Using the spin of an open shell in a 2-RDM bound: 7 electrons in 6 orbitals of the radical C[C]1CO1 with its C1–C2 bond stretched to 2.45 Å

The radical C₃H₅O (SMILES C[C]1CO1, with its heavy atoms numbered from the left), with its C1–C2 bond stretched from 1.48 to 2.45 Å. Bond lengths in Å: C2–O 1.36. We keep 7 electrons in 6 localized ROHF/cc-pVDZ orbitals of the doublet, and freeze the other 24. Filled in the mean field: 1 = σ(C2–O), 2 = sp(C2), 3 = p(O). Half filled: 4 = sp(C1). Empty: 5 = p(C2), 6 = σ*(C2–O).

H = Σ h_pq E_pq + ½ Σ (pq|rs)(E_pq E_rs − δ_qr E_ps), where E_pq = a_p†a_q + b_p†b_q, and a and b annihilate up and down electrons. Our bounds are for this finite model, defined by these rounded integrals, with h_pq = h_qp, (pq|rs) = (qp|rs) = (rs|pq) and all others zero. Repulsion integrals under 15 were replaced by their mean field. All energies are in millihartree.
h11 = −3740, h22 = −2841, h33 = −3272, h44 = −1774, h55 = −2692, h66 = −2780, h12 = −131, h13 = −3, h14 = −25, h16 = 134, h23 = −1, h24 = 164, h25 = 39, h26 = −178, h34 = −81, h35 = 74, h45 = 235, h46 = 91, h56 = 14
(11|11) = 756, (11|22) = 380, (11|33) = 626, (11|44) = 212, (11|55) = 455, (11|66) = 645, (22|22) = 624, (22|33) = 310, (22|44) = 315, (22|55) = 527, (22|66) = 480, (33|33) = 684, (33|44) = 192, (33|55) = 404, (33|66) = 538, (44|44) = 538, (44|55) = 286, (44|66) = 241, (55|55) = 571, (55|66) = 526, (66|66) = 657
(13|13) = 44, (16|16) = 148, (24|24) = 40, (25|25) = 80, (26|26) = 50, (35|35) = 70, (36|36) = 24, (45|45) = 34, (56|56) = 35
(11|12) = 17, (11|16) = −99, (11|24) = −44, (11|26) = 65, (11|34) = 25, (11|35) = −57, (11|45) = −48, (11|46) = −24, (22|16) = 94, (22|24) = −72, (22|25) = −24, (22|26) = −34, (22|35) = 73, (22|45) = −42, (33|14) = 16, (33|16) = −122, (33|24) = −31, (33|26) = 50, (33|34) = 37, (33|35) = −108, (33|45) = −45, (33|46) = −19, (44|16) = 27, (44|24) = 58, (44|35) = 23, (44|45) = 70, (55|16) = 68, (55|24) = −58, (55|25) = −27, (55|35) = 60, (55|45) = −50, (66|24) = −61, (66|25) = −17, (66|26) = 34, (66|45) = −54
(12|16) = 17, (12|26) = 21, (13|25) = 15, (13|36) = −16, (13|56) = 23, (15|56) = 15, (16|24) = −16, (16|34) = −19, (16|35) = 79, (23|25) = 22, (24|25) = −18, (24|45) = 31, (25|45) = −15, (25|56) = 23, (34|35) = −17

How cheaply can we narrow the window on the energy E of the lowest doublet, and how much comes from its spin alone? The variational 2-RDM (two-electron reduced density matrix) lower bound, or bootstrap, is a semidefinite program. Its unknowns are the one- and two-body moments (expectation values), and it minimizes ⟨H⟩ under conditions that the true state meets. The moments that it finds, the minimizer, need not be those of any state. They can be taken real, and averaged over spin rotations. For an open shell, averaging over rotations makes the program smaller but the bound weaker. We start with the sum rules ⟨N⟩ = 7, ⟨E_pq N⟩ = 7⟨E_pq⟩ and ⟨S²⟩ = ¾, and with ⟨O†O⟩ ≥ 0 for every O that removes two electrons (the P condition), adds two (Q) or moves one (G). Our plan from the start is to take the state with Sz = S in place of the average over rotations. In the first step we compare that with some cheap conditions, and then we set a target for the gap. At each later step we try further conditions, going on to larger ones, up to a limit, if none gains much. We shortlist them by their results, and from that list keep the cheapest that meets the target, or else the cheapest that gains at least nine tenths as much as the best.

For orbital 1, say, α1 = a1†a1, β1 = b1†b1, α1′ = 1 − α1, n1 = E11, m1 = 2 − n1, S1 is its spin, and z1, s1 and d1 project on zero, single and double occupation. A configuration lists the number of electrons in each orbital. The upper bound comes from a trial state, here the lowest doublet eigenvector, at −12895.36. Its main configurations, with their weights rounded down, are 222100 89.8%, 212110 4.4%, 202120 1.2%, 121111 0.90%, 222010 0.64%, 212200 0.62%. Numbers are computed in floating point unless they are called proved. Proved bounds are rounded outwards. Unproved energies and gains can be off by 1 in their last digit, as we round them so that they add up. Working uses the printed numbers, an expectation value given without working uses the unrounded moments, and a 0 may be a small number rounded.

Step 1. P, Q and G give −12903.36, which leaves a gap of 8.00. We show a few of the moments, rounded, in units of 10⁻⁴. We mostly pick ones that differ a lot from the trial state's, or that a test below depends on.
moment | meaning | trial state | minimizer
d6 | σ*(C2–O) doubly occupied | 66 | 117
m2m3 | holes in sp(C2) times holes in p(O) | 10 | 215
m2n6 | holes in sp(C2) times electrons in σ*(C2–O) | 63 | 311
S1·S4 | spin correlation of σ(C2–O) and sp(C1) | −11 | 31
S1·S6 | spin correlation of σ(C2–O) and σ*(C2–O) | −81 | −86
S4·S6 | spin correlation of sp(C1) and σ*(C2–O) | −1 | 24
E62² | a pair from sp(C2) to σ*(C2–O) | −534 | −1237
Against the trial state, the minimizer changes the terms of H that move no electrons by +16.6. Among the others, it saves most on moving a pair from sp(C2) to σ*(C2–O) (−3.5), then an electron from sp(C2) to sp(C1) (−2.8), then a pair from σ(C2–O) to σ*(C2–O) (−2.7).

In this step we search separately for inequalities that involve the total spin, and reserve up to two numbered tests for them, even if other kinds of test promise more. To find the other numbered tests, we scan thousands of simple inequalities and equations at the minimizer, and pick a few that it breaks, favouring short ones with a large estimated gain. For contrast, we sometimes add one that it meets.

(1) Let T = S1 + S6, the spin of σ(C2–O) and σ*(C2–O), and R = S − T. They must couple to spin ½, so T·S = ½(S² + T² − R²) is 0 if T² = 0, and otherwise has these ranges: T² = ¾, −¼ to ¾; T² = 2, −½ to 1. So T² − T·S ≥ 0.
⟨T·R⟩ = ⟨S1·S2 + S1·S3 + S1·S4 + S1·S5 + S2·S6 + S3·S6 + S4·S6 + S5·S6⟩ = 2 + (−5) + 31 + 12 + (−13) + 13 + 24 + 2 = 66
With T·S = T² + T·R, ⟨T² − T·S⟩ = ⟨−T·R⟩ = −66, which is impossible. The trial state gives 17. Mixing in 66/83 ≈ 80% of the trial state would repair it, so alone it can close at most that much of the gap.

(2) While p(O) holds one electron, the other orbitals have spin 0 or 1, to make ½ in all. Then S3·S = ½(S² + S3² − (S − S3)²) is ¾ or −¼. So S3·S ≤ ¾ s3.
⟨S3·S⟩ = ⟨¾ s3 + S1·S3 + S2·S3 + S3·S4 + S3·S5 + S3·S6⟩ = ¾(189) + (−5) + 3 + 48 + (−86) + 13 ≈ 115
⟨¾ s3 − S3·S⟩ = ¾(189) − 115 = 26.75, so it holds. The trial state gives 93.

(3) An odd number of electrons in σ(C2–O) leaves a net spin. With Y = m1 − 1 and T = S1 + 2 S6, Y + 2Tz is odd, so its square is at least 1, and averaging over rotations gives 3Y² + 4T² ≥ 3.
⟨Y²⟩ = ⟨1 − m1 + 2 z1⟩ = 10000 − 335 + 2(70) = 9805
⟨T²⟩ = ⟨¾ s1 + 3 s6 + 4 S1·S6⟩ = ¾(196) + 3(100) + 4(−86) = 103
⟨3Y² + 4T² − 3⟩ = 3(9805) + 4(103) − 30000 = −173, which is impossible. The trial state gives 93. So alone it can close at most 173/266 ≈ 65% of the gap.

Erdahl's T1 condition is ⟨O†O + OO†⟩ ≥ 0 for any sum O of products of three annihilators. The three-body terms cancel. T2 is like T1, but for products of a creator followed by two annihilators. T2′ extends T2 by letting each of its two squares add its own single annihilators, on any of the same orbitals, to O. Braces limit O to some orbitals. Three sets in braces give the orbitals for each of O's three factors. We can ask that a few orbitals have a positive reduced density matrix, with only the electron numbers and spins that the other orbitals can complete. Its higher moments are new unknowns, shared with any other condition on those orbitals.
A condition's cost is its number of Lagrange multipliers: one for an equation or inequality, and r(r + 1)/2 for each spin block with r rows, which makes 2034 for P, Q and G. Its least eigenvalue is that of its matrix at the current minimizer, in the moments' units, with a row for each distinct product of operators. Its gain is the rise in the bound when we add it and solve again. A density matrix has a row for each allowed state. Higher moments are chosen to make the least eigenvalue as large as possible, even where kept conditions share them.
Instead of averaging over rotations, we can take the member |ψ⟩ of the multiplet with Sz = S. Its up and down moments are then separate unknowns, the sum rules say that N↑ − 4, N↓ − 3 and S₊ = Σ a_p†b_p annihilate it, and each block has one change in Sz instead of one spin.
To search for good orbitals for a type of condition, we estimate the gains of many choices, solve with up to three of the most promising, and list the best. Other candidates may just take the orbitals of a numbered test. In all we solve with 14 conditions, and list 7.
condition | cost | least eigenvalue | gain
(1) alone | 1 | – | 0.15
(3) alone | 1 | – | 0.11
density matrix of {2,4,5} | 104 | −8.3 | 2.08
T1 on {2,3,4,5} | 220 | −57 | 1.19
T2′ on {2,4,5} | 606 | −114 | 1.64
T2 on {1,2,3,4,5,6}†{4,5}{2,4,5} | 1347 | −116 | 2.09
P, Q and G for Sz = S | 5772 | – | 3.94
Taking Sz = S gains most in this table, but we put a low cap on the others' cost. Adding all of T1 instead would gain 4.83 at a cost of 2695. As planned, we take Sz = S from now on, and the gap falls to 4.06. We set a target of 1.

Step 2.
moment | meaning | trial state | minimizer
m2m3 | holes in sp(C2) times holes in p(O) | 10 | 120
m2n6 | holes in sp(C2) times electrons in σ*(C2–O) | 63 | 219
α4 − β4 | spin density of sp(C1) | 9190 | 9079
α5 − β5 | spin density of p(C2) | 383 | 462
E61² | a pair from σ(C2–O) to σ*(C2–O) | −1415 | −1568

The negative eigenvalues of the whole T1 matrix, over spin orbitals, add up to −1064 in those units, with most weight on products of the orbitals 256 (9%), 245 (6%), 255 (6%) and 126 (6%). Those of T2 add up to −4760, led by 5†16 (4%), 2†25 (3%), 1†25 (3%) and 6†25 (3%).

(4) In a doublet, the spins of sp(C1) and p(C2) are correlated equally along every axis, since S4·S5 − 3 S4z S5z has spin 2, which can't couple ½ to ½.
⟨S4·S5 − 3 S4z S5z⟩ = ⟨−½ α4α5 + ½ β4α5 + ½ α4β5 − a4†b5†b4a5 − ½ β4β5⟩ = −½(367) + ½(374) + ½(330) − 182 − ½(40) = −33.5, which is impossible.

(5) X = α1′ + β2′ − α6 takes integer values, so X(X − 1) ≥ 0.
⟨½X(X − 1)⟩ = ⟨α6 + α1′β2′ − α1′α6 − β2′α6⟩ = 155 + 41 − 125 − 82 = −11, which is impossible. The trial state gives 9.2.

Spin-resolved P, Q and G count only the part of O|ψ⟩ whose spin equals its Sz = M ≥ 0. With O′ = [S₊, O] and O″ = [S₊, O′], its squared norm is ⟨O†O⟩ − ⟨O′†O′⟩/(2M + 2) + ⟨O″†O″⟩/(2(2M + 2)(2M + 3)). The quadrupole sum rules say that all two-body operators of spin 2 have zero expectation in a doublet.
We solve with 11 conditions, and list 9.
condition | cost | least eigenvalue | gain
quadrupole sum rules | 120 | – | 0.43
density matrix of {1,2,6} | 218 | – | 0.65
T1 on {6}{1,2}{1,2,3,5} | 336 | −16 | 0.33
T1 on {2,3,4,5} | 620 | −38 | 0.57
spin-resolved P | 786 | −17 | 0.03
spin-resolved Q | 786 | −56 | 0.23
density matrices of {1,2,6}, {1,4,6}, {1,5,6} and {2,4,5} | 872 | – | 1.30
T2 on {2,5,6}†{1,6}{2,6} | 1020 | −14 | 0.31
spin-resolved G | 3294 | −61 | 0.67
We keep the density matrices of {1,2,6}, {1,4,6}, {1,5,6} and {2,4,5}, and the gap falls to 2.76.

Step 3.
moment | meaning | trial state | minimizer
m2m3 | holes in sp(C2) times holes in p(O) | 10 | 99
m2n6 | holes in sp(C2) times electrons in σ*(C2–O) | 63 | 158
α4 − β4 | spin density of sp(C1) | 9190 | 9124
α5 − β5 | spin density of p(C2) | 383 | 410
E61² | a pair from σ(C2–O) to σ*(C2–O) | −1415 | −1508

The negative eigenvalues of T1 add up to −609, led by 256 (12%), 356 (9%), 235 (6%) and 245 (5%). Those of T2 add up to −2725, led by 2†25 (3%), 2†35 (3%), 3†25 (3%) and 2†36 (3%).

We solve with 23 conditions, and list 12. From a long list like this one we also drop some at random, but never the best of all.
condition | cost | least eigenvalue | gain
quadrupole sum rules | 120 | – | 0.16
density matrix of {2,5,6} | 218 | – | 0.35
spin-resolved P | 786 | −14 | 0.03
spin-resolved Q | 786 | −29 | 0.08
density matrices of {2,3,5}, {2,5,6}, {3,4,5} and {4,5,6} | 872 | – | 0.55
T1 on {5,6}{2,5,6}{1,2,3,6} | 1048 | −19 | 0.21
T1 on {5,6}{2,5,6}{1,2,3,4,6} | 1916 | −28 | 0.40
T1 on {1,2,3,5,6} | 2660 | −27 | 0.58
spin-resolved G | 3294 | −37 | 0.35
all of T1 | 8610 | −40 | 1.63
T2′ on {2,3,4,5,6}†{3,4,5}{2,3,4,5} | 14270 | −38 | 0.60
T2 on {1,2,3,4,5,6}†{2,4,5}{2,3,4,5} | 17334 | −37 | 0.87
We keep all of T1, and the gap falls to 1.13.

Step 4. The unit is now 10⁻⁵.
moment | meaning | trial state | minimizer
n5 | electrons in p(C2) | 10478 | 10911
m2m3 | holes in sp(C2) times holes in p(O) | 96 | 311
α4 − β4 | spin density of sp(C1) | 91896 | 91528
α5 − β5 | spin density of p(C2) | 3832 | 3989
E61² | a pair from σ(C2–O) to σ*(C2–O) | −14154 | −14768
Against the trial state, the minimizer changes the terms of H that move no electrons by +3.55. Among the others, it saves most on moving a pair from σ(C2–O) to σ*(C2–O) (−0.91), then a pair from p(O) to p(C2) (−0.62), then an electron from sp(C2) to σ*(C2–O) (−0.42).

The whole T1 matrix has hardly any negative part. The negative eigenvalues of T2 add up to −2851, led by 2†36 (4%), 6†16 (3%), 5†36 (3%) and 3†35 (3%).

(6) In a doublet, the spins of sp(C2) and p(C2) are correlated equally along every axis, since 3 S2z S5z − S2·S5 has spin 2, which can't couple ½ to ½.
⟨3 S2z S5z − S2·S5⟩ = ⟨−½ α2′α5 + ½ β2′α5 + ½ α2′β5 + a2†b5†b2a5 − ½ β2′β5⟩ = −½(2231) + ½(4602) + ½(1389) + (−779) − ½(2247) = −22.5, which is impossible.

We solve with 10 conditions, and list 9.
condition | cost | least eigenvalue | gain
quadrupole sum rules | 120 | – | 0.04
spin-resolved Q | 786 | −25 | 0.01
spin-resolved P | 786 | −3.0 | 0.00
density matrices of {1,2,3}, {1,2,4}, {1,2,5} and {1,3,4} | 872 | – | 0.00
T1 on {1,2,3,4,5} | 2660 | 1.3 | 0.00
spin-resolved G | 3294 | −41 | 0.03
T2 on {1,2,3,4,5,6}†{2,4,5}{2,3,4,5} | 17334 | −16 | 0.00
T2 on {1,2,3,4,5,6}†{1,2,6}{1,2,3,6} | 17334 | −21 | 0.02
T2 on {1,2,3,4,5,6}†{1,2,3,5}{2,3,5,6} | 43062 | −49 | 0.17
The last addition has cut the gain of T2 on {1,2,3,4,5,6}†{2,4,5}{2,3,4,5} from 0.87 to 0.00. We keep T2 on {1,2,3,4,5,6}†{1,2,3,5}{2,3,5,6}, and the gap falls to 0.96.

That meets the target. All three spin-resolved conditions and the quadrupole sum rules, in place of our additions, would leave 3.02. Leaving out each addition in turn would lose 0.01, 0.42 and 0.17. So the density matrices of {1,2,6}, {1,4,6}, {1,5,6} and {2,4,5}, the costliest that the target can spare, could now be dropped, which would save 872 and leave a gap of 0.97. For comparison, P, Q and G for Sz = S would leave 1.23 with all of T1 at a cost of 8610, or 0.11 with all of T2′ at a cost of 109632.

For the conditions that we kept, the Lagrange multipliers write H as a constant plus terms with nonnegative expectation values (a sum-of-squares certificate, too long to print). Rounding them and the trial state, checking in exact arithmetic and rounding the result outwards proves −12896.32 ≤ E ≤ −12895.35.
Evaluating the certificate in the trial state shows where the remaining gap is, rounded so as to add up: 0.03 in P, 0.13 in Q, 0.33 in G, 0.02 in the density matrices of {1,2,6}, {1,4,6}, {1,5,6} and {2,4,5}, 0.25 in all of T1 and 0.20 in T2 on {1,2,3,4,5,6}†{1,2,3,5}{2,3,5,6}.